40 bosons on Haldane's sphere at 2l = 7 with softened Coulomb repulsion

N = 40 bosons share the 8 orbitals of one Landau level on a sphere, a finite shell with l = 7/2. That is one flux quantum above the value 2l = (1/5) N − 2 of the Read–Rezayi ν = 5 state. With n_m the number of pairs of angular momentum 2l − m (m even), and Haldane's pseudopotentials V_m as coefficients,
H = 0.2954 n₀ + 0.251 n₂ + 0.2286 n₄ + 0.2183 n₆.
These are the rounded values for 1/√(r² + 9) (in units of e²/εℓ) in the n = 0 Landau level, with r the chord in magnetic lengths ℓ and radius √(7/2). There is no neutralizing background. Bound the ground-state energy E.

Bounds are rounded outwards (lower ones down, upper ones up), and the certificate's constant down. Gaps come from the printed numbers.

The 4 numbers n_m ≥ 0 sum to 780. Spread evenly over the pair states they give 204.687, the mean energy of all 6.3×10⁷ states. The occupations 11 0 0 0 21 0 0 8 of the L_z orbitals give E ≤ 199.752. An unrestricted condensate (0.1 s) gives E ≤ 200.120. The best vector in 733,005 occupation states (110 s) gives E ≤ 199.114. Gaps to the best upper bound are given as shares of the 5.573 gained below that mean.

Minimizing ⟨H⟩ over mean n_m, under conditions that every state obeys, bounds E from below. The rank-k density multipole has the square G_k = 40 + 2 Σ R_k(m) n_m ≥ 0, where the 6j symbol in R_k(m) = 8(−1)^m{7/2 7/2 7−m; 7/2 7/2 k} makes it a polynomial in x = (7 − m)(8 − m)/31.5 − 1: R₁ = x, R₂ = (63 x² + 2 x − 21)/40.
With G₁ alone, the minimum 196.702 has n₀ = 270/13 and n₂ ≈ 759.23, where R₁ ≈ 0.778, −0.048 and G₁ = 0. Dually, with rounded multipliers, every V_m ≥ 0.2535 + 0.0538 R₁, and Σ R_k n_m ≥ −20, so E ≥ 780·0.2535 − 20·0.0538 ≥ 196.654.
With G₁ and G₂ alone, the minimum 199.019 has n₀ ≈ 185.90, n₂ ≈ 440.77 and n₆ = 460/3, where R₂ ≈ 0.467, −0.524, 0.810 and G₁ = G₂ = 0. Dually, again with rounded multipliers, every V_m ≥ 0.2564 + 0.0462 R₁ + 0.0063 R₂, so E ≥ 780·0.2564 − 20·0.0525 ≥ 198.942.
With G₁, …, G₃ alone, the minimum 199.042 has n₀ ≈ 192.83, n₂ ≈ 408.08, n₄ = 595/11 and n₆ = 125, where R₃ ≈ 0.212, −0.013, 0.403, −0.619 and G₁ = G₂ = G₃ = 0.
Each row gives the bound, and the multipole that its minimum violates most, both from unrounded n_m.
conditions | E ≥ | gap | worst multipole | time
G_k, k ≤ 1 | 196.702 | 43% | G₂ = −736 | <1 ms
G_k, k ≤ 2 | 199.019 | 1.7% | G₃ = −82 | <1 ms
G_k, k ≤ 3 | 199.042 | 1.3% | all ≥ 0 | <1 ms
Onsager's choice, subtracting the potential's own multipole expansion, gives 199.010 (gap 1.9%).

A rounded certificate for the full linear program subtracts
0.02299 G₁ + 0.00319 G₂ + 0.00028 G₃
from H, leaving the constant −1.058400 and pair energies ≥ 0.256534. So E ≥ 780·0.256534 − 1.058400 ≥ 199.038. The best trial state's excess of 0.076 over that sits, by unrounded values, in G₃ (42%), G₂ (41%) and G₁ (12%), with the other 5% in smaller terms. The unrounded certificate, which isn't printed, proves the stronger 199.042.

In all, 199.042 ≤ E ≤ 199.114, with the lower bound from the unrounded certificate.

The mean n_m at each optimum, and the structure factor from all the unrounded n_m (uncertified):
m | x | spread evenly | linear program | best trial
0 | 0.78 | 325.00 | 192.83 | 204.72
2 | −0.05 | 238.33 | 408.08 | 358.65
4 | −0.62 | 151.67 | 54.09 | 128.91
6 | −0.94 | 65.00 | 125.00 | 87.72
G_k/40 for k = 1, …, 7, linear program: 0, 0, 0, 11.88, 8.22, 2.85, 6.77.
Best trial: 0.01, 0.24, 2.82, 8.50, 7.38, 5.10, 6.07.

Adding ⟨H⟩ ≤ 199.114 and extremizing each quantity proves that every ground state has 192.83 ≤ ⟨n₀⟩ ≤ 214.58, 305.56 ≤ ⟨n₂⟩ ≤ 408.37, 173.61 ≤ ⟨G₄⟩ ≤ 476.14 and G₁ ≤ 3.11. As L(L + 1) = 15.75 G₁, its angular momentum is L ≤ 6, out of a possible 140.